Order of two Bloch levels at U in an orthorhombic lattice with space group Pnnm

A particle in the infinite continuum has H = −∇² + V, with

V = 0.4 C₁ + 0.5 C₂ + 0.3 C₃
C₁ = cos x cos y
C₂ = sin x sin y cos z
C₃ = sin 2x sin y

The coordinates are the phases bᵢ·r of the cell's reciprocal basis, so ∇² = ∂x² + 1.5∂y² + 2∂z², with energies in units of ħ²b₁²/2m. Reciprocal vectors G = (h, j, l) have integer entries, and |G|² = h² + 1.5j² + 2l².

At Bloch vector k = (1/2, 0, 1/2), sector A is even under (x, y, z) → (−x, −y, −z), and odd under (x + π, −y + π, z + π). Sector B is odd under (x + π, −y + π, z + π) and (−x, −y, −z). Bound their lowest levels, E_A and E_B, and Δ = E_B − E_A.

Bounds are rounded outwards (lower ones down, upper ones up). Percentages, and bounds on Δ for this V, come from the printed numbers.

Term by term V ≥ −(0.4×1 + 0.5×1 + 0.3×1) = −1.2, and subdividing the cell proves V ≥ v = −0.729.

Sector A has symmetrized waves of kinetic energy 0.75, 2.25, 2.25, …, of which 16 are needed.

function | kinetic energy t | mean square
f₁ = cos(x/2 + z/2) | 0.75 | 1/2
f₂ = sin(x/2 + z/2) sin y | 2.25 | 1/4
f₃ = cos(x/2 − z/2) cos y | 2.25 | 1/4
f₄ = cos(3x/2 − z/2) | 2.75 | 1/2
f₅ = cos(3x/2 + z/2) cos y | 4.25 | 1/4
f₆ = sin(3x/2 − z/2) sin y | 4.25 | 1/4
f₇ = sin(x/2 − 3z/2) sin y | 6.25 | 1/4
f₈ = cos(x/2 + z/2) cos 2y | 6.75 | 1/4
f₉ = sin(x/2 − z/2) sin 2y | 6.75 | 1/4
f₁₀ = sin(5x/2 + z/2) sin y | 8.25 | 1/4
f₁₁ = sin(3x/2 + 3z/2) sin y | 8.25 | 1/4
f₁₂ = sin(3x/2 + z/2) sin 2y | 8.75 | 1/4
f₁₃ = cos(3x/2 − z/2) cos 2y | 8.75 | 1/4
f₁₄ = sin(x/2 + 3z/2) sin 2y | 10.75 | 1/4
f₁₅ = sin(5x/2 − z/2) sin 2y | 12.75 | 1/4
f₁₆ = sin(3x/2 − 3z/2) sin 2y | 12.75 | 1/4

C₁f₁ = (1/2) f₃ + (1/2) f₅
C₂f₁ = (1/4) f₂ + (1/4) f₆ + (1/4) f₇ + (1/4) f₁₁
C₃f₁ = (1/2) f₆ + (1/2) f₁₀
Vf₁ = 0.125 f₂ + 0.2 f₃ + 0.2 f₅ + 0.275 f₆ + 0.125 f₇ + 0.15 f₁₀ + 0.125 f₁₁
C₁f₃ = (1/4) f₁ + (1/4) f₄ + (1/4) f₈ + (1/4) f₁₃
C₂f₃ = (1/8) f₉ + (1/8) f₁₂ + (1/8) f₁₄ + (1/8) f₁₆
C₃f₃ = (1/4) f₁₂ + (1/4) f₁₅
Vf₃ = 0.1 f₁ + 0.1 f₄ + 0.1 f₈ + 0.0625 f₉ + 0.1375 f₁₂ + 0.1 f₁₃ + 0.0625 f₁₄ + 0.075 f₁₅ + 0.0625 f₁₆

So f₁ has energy θ = 0.75, and squared couplings (after normalization) w₂ = 0.125²/2 = 0.0078125, w₃ = 0.2²/2 = 0.02, w₅ = 0.2²/2 = 0.02, w₆ = 0.275²/2 = 0.0378125, w₇ = 0.125²/2 = 0.0078125, w₁₀ = 0.15²/2 = 0.01125 and w₁₁ = 0.125²/2 = 0.0078125. Orthogonal to f₁ and f₃, H ≥ t + v ≥ 2.25 − 0.729 = 1.521. So E = 0.7024 is a lower bound if the Schur complement of H − E on f₁ and f₃ is nonnegative. Each other function lowers that by at most the product of its couplings over t + v − E, which leaves 1/2 × [[a, b], [b, c]], with
a = 0.0476 − 0.0078125/0.8186 − 0.0578125/2.8186 − 0.0078125/4.8186 − 0.0190625/6.8186 ≥ 0.01312
c = 0.7738 − 0.01/1.3186 − (89/12800)/5.3186 − (37/2560)/7.3186 − (1/512)/9.3186 − (61/12800)/11.3186 ≥ 0.7623
b = 0.1
As a > 0 and ac ≥ b², E_A ≥ 0.7024. From above, f₁ + u f₃ has energy (0.75 + 0.2 u + 1.125 u²)/(1 + 0.5 u²), and u = −0.13 gives E_A ≤ 0.7368.

Sector B starts at t = 0.75, 2.25, 2.25, …, of which 16 are needed.

function | t | mean square
g₁ = sin(x/2 + z/2) | 0.75 | 1/2
g₂ = cos(x/2 + z/2) sin y | 2.25 | 1/4
g₃ = sin(x/2 − z/2) cos y | 2.25 | 1/4
g₄ = sin(3x/2 − z/2) | 2.75 | 1/2
g₅ = sin(3x/2 + z/2) cos y | 4.25 | 1/4
g₆ = cos(3x/2 − z/2) sin y | 4.25 | 1/4
g₇ = cos(x/2 − 3z/2) sin y | 6.25 | 1/4
g₈ = sin(x/2 + z/2) cos 2y | 6.75 | 1/4
g₉ = cos(x/2 − z/2) sin 2y | 6.75 | 1/4
g₁₀ = cos(5x/2 + z/2) sin y | 8.25 | 1/4
g₁₁ = cos(3x/2 + 3z/2) sin y | 8.25 | 1/4
g₁₂ = cos(3x/2 + z/2) sin 2y | 8.75 | 1/4
g₁₃ = sin(3x/2 − z/2) cos 2y | 8.75 | 1/4
g₁₄ = cos(x/2 + 3z/2) sin 2y | 10.75 | 1/4
g₁₅ = cos(5x/2 − z/2) sin 2y | 12.75 | 1/4
g₁₆ = cos(3x/2 − 3z/2) sin 2y | 12.75 | 1/4

C₁g₁ = −(1/2) g₃ + (1/2) g₅
C₂g₁ = (1/4) g₂ − (1/4) g₆ + (1/4) g₇ − (1/4) g₁₁
C₃g₁ = (1/2) g₆ − (1/2) g₁₀
Vg₁ = 0.125 g₂ − 0.2 g₃ + 0.2 g₅ + 0.025 g₆ + 0.125 g₇ − 0.15 g₁₀ − 0.125 g₁₁
C₁g₃ = −(1/4) g₁ + (1/4) g₄ − (1/4) g₈ + (1/4) g₁₃
C₂g₃ = (1/8) g₉ − (1/8) g₁₂ + (1/8) g₁₄ − (1/8) g₁₆
C₃g₃ = (1/4) g₁₂ − (1/4) g₁₅
Vg₃ = −0.1 g₁ + 0.1 g₄ − 0.1 g₈ + 0.0625 g₉ + 0.0125 g₁₂ + 0.1 g₁₃ + 0.0625 g₁₄ − 0.075 g₁₅ − 0.0625 g₁₆

Here θ = 0.75, and w₂ = 0.125²/2 = 0.0078125, w₃ = 0.2²/2 = 0.02, w₅ = 0.2²/2 = 0.02, w₆ = 0.025²/2 = 0.0003125, w₇ = 0.125²/2 = 0.0078125, w₁₀ = 0.15²/2 = 0.01125 and w₁₁ = 0.125²/2 = 0.0078125. Keeping g₁ and g₃, with E = 0.7154 below 2.25 − 0.729:
a = 0.0346 − 0.0078125/0.8056 − 0.0203125/2.8056 − 0.0078125/4.8056 − 0.0190625/6.8056 ≥ 0.01323
c = 0.7673 − 0.01/1.3056 − (89/12800)/5.3056 − (13/2560)/7.3056 − (1/512)/9.3056 − (61/12800)/11.3056 ≥ 0.757
b = −0.1
As a > 0 and ac ≥ b², E_B ≥ 0.7154. From above, g₁ + u g₃ has energy (0.75 − 0.2 u + 1.125 u²)/(1 + 0.5 u²), and u = 0.13 gives E_B ≤ 0.7368.

So far −0.0214 ≤ Δ ≤ 0.0344, which leaves the order open. Now let P project on a sector's n functions of least kinetic energy, listed above or not. Ritz's upper bound ignores the rest. Schur's lower bound keeps the couplings to them, but lowers V to −0.729 among them. Aronszajn's lowers W = V + 0.729 ≥ 0 to WP(PWP)⁻¹PW, and also bounds the second level, which Temple's inequality needs.

sector | n | Ritz (upper) | Schur | Aronszajn | Temple | (upper − best lower)/splitting | time
A | 1 | 0.750 | 0.691 | 0.695 | 0.604 | 519% | 5 ms
A | 3 | 0.732 | 0.706 | 0.707 | 0.663 | 236% | 4 ms
A | 7 | 0.7154 | 0.7109 | 0.7109 | 0.6970 | 42% | 5 ms
A | 17 | 0.71151 | 0.71138 | 0.71138 | 0.71073 | 1.2% | 6 ms
A | 41 | 0.7113956 | 0.7113896 | 0.7113897 | 0.7113305 | 0.056% | 9 ms
A | 94 | 0.71138991 | 0.71138990 | 0.71138990 | 0.71138985 | 9.4×10⁻⁵% | 21 ms
B | 1 | 0.750 | 0.704 | 0.706 | 0.652 | 415% | 5 ms
B | 3 | 0.732 | 0.720 | 0.720 | 0.691 | 113% | 4 ms
B | 7 | 0.7260 | 0.7215 | 0.7215 | 0.7067 | 42% | 5 ms
B | 17 | 0.722046 | 0.721978 | 0.721979 | 0.721649 | 0.63% | 6 ms
B | 41 | 0.7219876 | 0.7219843 | 0.7219843 | 0.7219496 | 0.031% | 9 ms
B | 94 | 0.72198448 | 0.72198447 | 0.72198447 | 0.72198445 | 9.4×10⁻⁵% | 21 ms

Hence 0.01059456 ≤ Δ ≤ 0.01059458, and A is lower. Among all the levels at this k (uncertified), E_A is shared by bands 1 and 2 and E_B is shared by bands 3 and 4.

First-order perturbation theory gives Δ = 0, missing the splitting. Second order gives 0.75 − 0.0278125/1.5 − 0.0578125/3.5 − 0.0078125/5.5 − 0.0190625/7.5 ≈ 0.71098 for A, which is provably too low, by about 3.9% of |Δ|. For B it gives 0.75 − 0.0278125/1.5 − 0.0203125/3.5 − 0.0078125/5.5 − 0.0190625/7.5 ≈ 0.72169, which is provably too low, by about 2.8% of |Δ|.

With λV in place of V, the two unrounded second-order sums predict Δ ≈ 0.010714 λ².

λ | predicted | certified Δ
−1 | 0.0107 | [0.0105, 0.0106]
0.25 | 0.000670 | [0.000669, 0.000670]
0.5 | 0.00268 | [0.00267, 0.00268]
1 | 0.0107 | [0.0105, 0.0106]
2 | 0.0429 | [0.0410, 0.0411]
4 | 0.171 | [0.146, 0.147]